Extended Bose–Hubbard model on the cross-linked ladder at fixed chemical potential: moment bootstrap

Each site of the infinite cross-linked ladder (two legs, with both diagonals in every square) holds any number of bosons, n = b†b. A site has 2 leg bonds, 1 rung bond and 2 diagonal bonds.
H = −Σ_leg (b_i†b_j + h.c.) − 2 Σ_rung (b_i†b_j + h.c.) − 3 Σ_diagonal (b_i†b_j + h.c.) + ½ Σ_leg n_i n_j + Σ_rung n_i n_j + (3/2) Σ_diagonal n_i n_j + 6 Σ n_i(n_i − 1) − 16 Σ n_i.
Bound e, the lowest energy per site over all particle numbers.

Bounds and proved ranges are rounded outwards (lower ends down, upper ends up). Gaps come from the rounded bounds.

For a first lower bound, dropping (b_i − b_j)†(b_i − b_j) ≥ 0 and n_i n_j ≥ 0 from every bond leaves 6n(n − 1) − 26n on each site. For n = 0, 1, 2, … this convex function starts 0, −26, −40, −42, −32, −10, so e ≥ −42.

Trial states give the upper bounds −23.553 from a mean-field product with ⟨n⟩ = 1.73 and |⟨b⟩| = 1.24; −23.871 from a product of clusters of 4 sites; −24.029, −24.217, −24.253 and −24.259 from matrix-product states of bond dimension 2, 4, 8 and 12.

The bootstrap works with the moments of a large periodic lattice's ground state, which stays a ground state when averaged over the space group, complex conjugation and the global phase. Let 1 be a neighbour of site 0 across a leg bond, 2 be a neighbour across a rung bond and 3 be a neighbour across a diagonal bond, and average over the choices. Then
e = −16⟨n⟩ + 6⟨b†²b²⟩ − 2⟨b₀†b₁⟩ − 2⟨b₀†b₂⟩ − 6⟨b₀†b₃⟩ + ½⟨n₀n₁⟩ + ½⟨n₀n₂⟩ + (3/2)⟨n₀n₃⟩.
Minimizing this under constraints that the ground state obeys gives a lower bound. For any operators O, the matrix ⟨O†O′⟩ is positive (positivity), and ⟨[H, O]⟩ = 0 (stationarity). As no O can lower the energy, the matrix G(O, O′) = ½⟨O†[H, O′] + O′†[H, O]⟩ is positive too (stability). For example,
G(b, b) = 16⟨n⟩ − 12⟨b†²b²⟩ + 2⟨b₀†b₁⟩ + 2⟨b₀†b₂⟩ + 6⟨b₀†b₃⟩ − ⟨n₀n₁⟩ − ⟨n₀n₂⟩ − 3⟨n₀n₃⟩
G(b†, b†) = −16 + 13⟨n⟩ + 12⟨b†²b²⟩ − 2⟨b₀†b₁⟩ − 2⟨b₀†b₂⟩ − 6⟨b₀†b₃⟩ + ⟨n₀n₁⟩ + ⟨n₀n₂⟩ + 3⟨n₀n₃⟩
G(n, n) = 2⟨b₀†b₁⟩ + 2⟨b₀†b₂⟩ + 6⟨b₀†b₃⟩
G(b², b²) = 20⟨b†²b²⟩ − 24⟨b†³b³⟩ + 4⟨b₀†²b₀b₁⟩ + 4⟨b₀†²b₀b₂⟩ + 12⟨b₀†²b₀b₃⟩ − 2⟨b₀†²b₁†b₀²b₁⟩ − 2⟨b₀†²b₂†b₀²b₂⟩ − 6⟨b₀†²b₃†b₀²b₃⟩
G(b†b², b†b²) = 4⟨b†²b²⟩ − 20⟨b†³b³⟩ − 12⟨b†⁴b⁴⟩ + 4⟨b₀†²b₀b₁⟩ + 4⟨b₀†²b₀b₂⟩ + 12⟨b₀†²b₀b₃⟩ − ⟨b₀†²b₁†b₀²b₁⟩ − ⟨b₀†²b₂†b₀²b₂⟩ − 3⟨b₀†²b₃†b₀²b₃⟩ + 2⟨b₀†³b₀²b₁⟩ + 2⟨b₀†³b₀²b₂⟩ + 6⟨b₀†³b₀²b₃⟩ − ⟨b₀†³b₁†b₀³b₁⟩ − ⟨b₀†³b₂†b₀³b₂⟩ − 3⟨b₀†³b₃†b₀³b₃⟩
G(b†², b†²) = −40 + 84⟨n⟩ + 124⟨b†²b²⟩ + 24⟨b†³b³⟩ − 8⟨b₀†b₁⟩ − 8⟨b₀†b₂⟩ − 24⟨b₀†b₃⟩ + 8⟨n₀n₁⟩ + 8⟨n₀n₂⟩ + 24⟨n₀n₃⟩ − 4⟨b₀†²b₀b₁⟩ − 4⟨b₀†²b₀b₂⟩ − 12⟨b₀†²b₀b₃⟩ + 2⟨b₀†²b₁†b₀²b₁⟩ + 2⟨b₀†²b₂†b₀²b₂⟩ + 6⟨b₀†²b₃†b₀²b₃⟩
G(b, b†b²) = 4⟨b†²b²⟩ − 12⟨b†³b³⟩ + 2⟨b₀†²b₀b₁⟩ + 2⟨b₀†²b₀b₂⟩ + 6⟨b₀†²b₀b₃⟩ − ⟨b₀†²b₁†b₀²b₁⟩ − ⟨b₀†²b₂†b₀²b₂⟩ − 3⟨b₀†²b₃†b₀²b₃⟩

The first rung is positivity for the operators 1, b₀², b₀³, and b, b† and n on site 0 and its 5 neighbours. Later rungs add stationarity and stability, which grow with the moments in use, and these groups of operators with their adjoints (not counting any that the first rung has):
hops (10 operators): b_i†b_j, n_j on bonds at site 0
far (48 operators): b within seven steps
cubics (52 operators): b_i, n_i b_i, n_i b_j, b_i†b_j² on the hops' bonds
pairs (21 operators): b_i², b_i b_j there
quartics (31 operators): b_i†²b_i², b_i†²b_i b_j, n_i n_j there
integers: ⟨O†(n₀ − m)(n₀ − m − 1)O′⟩ is positive, for m = 0…3 and O of degree 2 or less
Each dual certificate is checked in interval arithmetic. Its residual is controlled by a priori bounds ⟨b†ᵏbᵏ⟩ ≤ 3.2, 6.9, 13, 20, … for k = 1, 2, …, which follow from G(bᵏ, bᵏ) ≥ 0.

Each row keeps the earlier constraints. Where there was a choice, the first column shows the gap that each candidate would leave, and the best was taken. Gaps to −24.259 are relative to the size of the best trial state's hopping energy, which is 15.8.
gap if added | added | moments | largest matrix | e ≥ | gap | seconds (other candidates excluded)
– | first rung | 13 | 7 | −30.118 | 37% | 0.02
– | stationarity and stability | 36 | 7 | −30.118 | 37% | 0.03
hops 6.2%, far 37%, cubics 8.7%, pairs 37%, quartics 36%, integers 36% | hops | 186 | 17 | −25.231 | 6.2% | 0.1
far 6.2%, cubics 4.0%, pairs 4.3%, quartics 3.4%, integers 6.2% | quartics | 446 | 48 | −24.795 | 3.4% | 0.5
far 3.4%, cubics 3.1%, pairs 3.4%, integers 3.3% | cubics | 1156 | 48 | −24.743 | 3.1% | 3
far 1.7%, pairs 3.1%, integers 3.1% | far | 2894 | 56 | −24.522 | 1.7% | 29
pairs 1.7%, integers 1.7% | pairs | 2895 | 56 | −24.521 | 1.7% | 21
– | integers | 2895 | 56 | −24.518 | 1.6% | 38
The last rung has 223 stationarity equations. Its gap is 4.3% without stability, 3.3% without cubics, 3.1% without far, 2.8% without hops, 2.5% without quartics, 1.7% without stationarity, 1.7% without pairs and 1.7% without integers.

Some optimal moments of the first and last rungs follow. They are uncertified, and quantities at an optimum use their unrounded values. Extremizing a moment on the last rung, with the energy held below the best trial state's, proves a range for it. A dash marks a first-rung moment that isn't in e, or a range that wasn't calculated.
moment | first rung | last rung | proved range
⟨n⟩ | 1.88 | 1.75 | 1.67 to 1.83
⟨b†²b²⟩ | 1.66 | 2.01 | 1.81 to 2.23
⟨b₀†b₁⟩ | 1.88 | 1.55 | 1.42 to 1.63
⟨b₀†b₂⟩ | 1.882 | 1.584 | –
⟨b₀†b₃⟩ | 1.882 | 1.598 | –
⟨n₀n₁⟩ | 3.543 | 2.977 | –
⟨b†³b³⟩ | – | 1.404 | –
At the last optimum, G(b, b†b²)² ≤ G(b, b) G(b†b², b†b²) reads 2.19² ≤ 5.20 × 10.6. The density is strictly between 1 and 2, which excludes a Mott insulator of integer filling. In all, −24.518 ≤ e ≤ −24.259. Fitted to the last rung's moments, the operator A ≈ b₀ + 0.43n₀b₀ + 0.044 Σ_leg b_j − 0.43 Σ_rung b_j − 0.52 Σ_diagonal b_j + 0.0052n₀ Σ_leg b_j − 0.021n₀ Σ_rung b_j + 0.068n₀ Σ_diagonal b_j − 0.013 Σ_leg n_j b_j − 0.2 Σ_rung n_j b_j − 0.042 Σ_diagonal n_j b_j has ⟨A†A⟩ = 0.0013 before rounding, against 1.7 for its first term alone, so its square is a nearly tight constraint.

With stationarity, stability, hops, quartics and cubics added, at other chemical potentials:
coefficient of Σ n | e ≥ | trial state's e | ⟨n⟩
−10 | −15.30 | −14.86 | 1.26 to 1.49
−13 | −19.75 | −19.28 | 1.45 to 1.67
−19 | −30.29 | −29.77 | 1.81 to 2.04
−22 | −36.37 | −35.83 | 1.99 to 2.22